Lower bounds from smaller clusters, for e⁺ e⁺ e⁺ e⁻ e⁻

Five point charges move in continuous three-dimensional space, with H = Σ pᵢ²/2mᵢ + Σᵢ<ⱼ qᵢqⱼ/rᵢⱼ and ħ = 1. Particles 1 to 5 are e⁺, e⁺, e⁺, e⁻, e⁻, with charges +1, +1, +1, −1, −1 and masses 1, 1, 1, 1, 1 in electron masses, so that energies are in hartree. Only Coulomb forces act, and nothing decays. E is the bottom of the spectrum, at zero total momentum. No exclusion principle is imposed, as if identical particles were bosons or all had different internal states. Labels such as 14 name groups of particles. Bound E by splitting H.

Bounds are rounded outwards (lower ones down, upper ones up). Gaps, and percentages of them, come from the printed numbers.

If H is split into pieces, E is at least the sum of their ground energies. An attraction −g/r with kinetic energy νk²/2, where the momentum k is conjugate to the separation, has the ground energy −g²/(2ν). An isolated pair has ν = 1/mᵢ + 1/mⱼ:
attracting pairs | g | ν | energy alone
14, 15, 24, 25, 34, 35 | 1 | 2 | −0.25

Drop the repulsions (12, 13, 23, 45) and divide each particle's kinetic energy equally among its attractions. Rounded down, the pairs get ν₁₄ = ν₁₅ = ν₂₄ = ν₂₅ = ν₃₄ = ν₃₅ = 5/6, so E ≥ −½[6 × 1/(5/6)] = −3.6000. Tuning the shares was found to gain under 1%.

At zero total momentum p₁ can be eliminated, and any combination Σcₙpₙ with cⱼ − cᵢ = 1 (and c₁ = 0) is conjugate to the separation of i and j. A semidefinite program picks
k₁₄ = 0.624p₂ + 0.624p₃ + p₄ + 0.49p₅, ν₁₄ = 1.281
k₁₅ = 0.624p₂ + 0.624p₃ + 0.49p₄ + p₅, ν₁₅ = 1.281
k₂₄ = −0.624p₂ + 0.376p₄ − 0.134p₅, ν₂₄ = 1.281
k₂₅ = −0.624p₂ − 0.134p₄ + 0.376p₅, ν₂₅ = 1.281
k₃₄ = −0.624p₃ + 0.376p₄ − 0.134p₅, ν₃₄ = 1.281
k₃₅ = −0.624p₃ − 0.134p₄ + 0.376p₅, ν₃₅ = 1.281
To three decimals, Σνk² is 1.995p₂² + 1.995p₃² + 1.997p₄² + 1.997p₅² + 1.995p₂·p₃ + 1.995p₂·p₄ + 1.995p₂·p₅ + 1.995p₃·p₄ + 1.995p₃·p₅ + 1.994p₄·p₅, and twice the kinetic energy is 2p₂² + 2p₃² + 2p₄² + 2p₅² + 2p₂·p₃ + 2p₂·p₄ + 2p₂·p₅ + 2p₃·p₄ + 2p₃·p₅ + 2p₄·p₅. Unrounded, the latter minus the former is positive semidefinite. So E ≥ −½[6 × 1/1.281] ≥ −2.3420.

A triple can also keep part of a repulsion. Each takes a positive part of the kinetic form, which fixes its three ν (rounded here, with their shares of the isolated values; the rest of each is spent in triples that lack that pair). Its energy is at least inf (hφ)/φ for its Hamiltonian h and any φ > 0 (Barta). Here log φ is a polynomial of 255 terms in compactified distances, and Bernstein expansions verify the infimum. With optimized shares:
145 (and likewise 245, 345): potential −0.27/r₁₄ − 0.27/r₁₅ + (1/3)/r₄₅, with ν₁₄ = 0.5128 (26%), ν₁₅ = 0.5128 (26%), ν₄₅ < 0.0001. Its pair 14 alone would have −0.07108, and the triple is above −0.07132.
124 (and likewise 125, 134, 135, 234, 235): potential −0.365/r₁₄ − 0.365/r₂₄ + 0.5/r₁₂, with ν₁₄ = 0.6170 (31%), ν₂₄ = 0.6170 (31%), ν₁₂ < 0.0001. Its pair 14 alone would have −0.1080, and the triple is above −0.10813.
So E ≥ −3 × 0.07132 − 6 × 0.10813 ≥ −0.8628.

From above, 300 correlated Gaussians give E ≤ −0.5565, in ball arithmetic. Relative to that energy:
pieces | E ≥ | gap | seconds
pairs, equal shares | −3.6000 | 547% | –
pairs, mixed momenta | −2.3420 | 321% | 0.03
triples | −0.8628 | 55% | 50
Thus −0.8628 ≤ E ≤ −0.5565, from the row for triples. Triples close 83% of the gap that pairs leave.

The rest is uncertified. The triples' own trial energies add up to −0.8611, so up to about 0.56% of their gap comes from bounding them, and the rest from the splitting. With the repulsions dropped, the best triples would give about −2.27. In the Gaussian state the repulsion is 0.585 (12, 13, 23) and 0.235 (45), or 46% of the pairs' gap of 1.7855. Each triple's mean in that state exceeds its bound. The last column is the loss, relative to |E|, of the best splitting without that triple and its copies.
triple | mean | excess, over all copies | loss without it
145 (×3) | −0.04780 | 0.07056 | 32%
124 (×6) | −0.06885 | 0.23568 | 149%

The relaxations' optimal ⟨1/r⟩, beside the Gaussian state's:
pairs | coupling | pairs' optimum | triples' optimum | Gaussians
12, 13, 23 | +1 | dropped | under 0.002 | 0.195
14, 15, 24, 25, 34, 35 | −1 | 0.781 | 0.30 | 0.322
45 | +1 | dropped | 0.053 | 0.235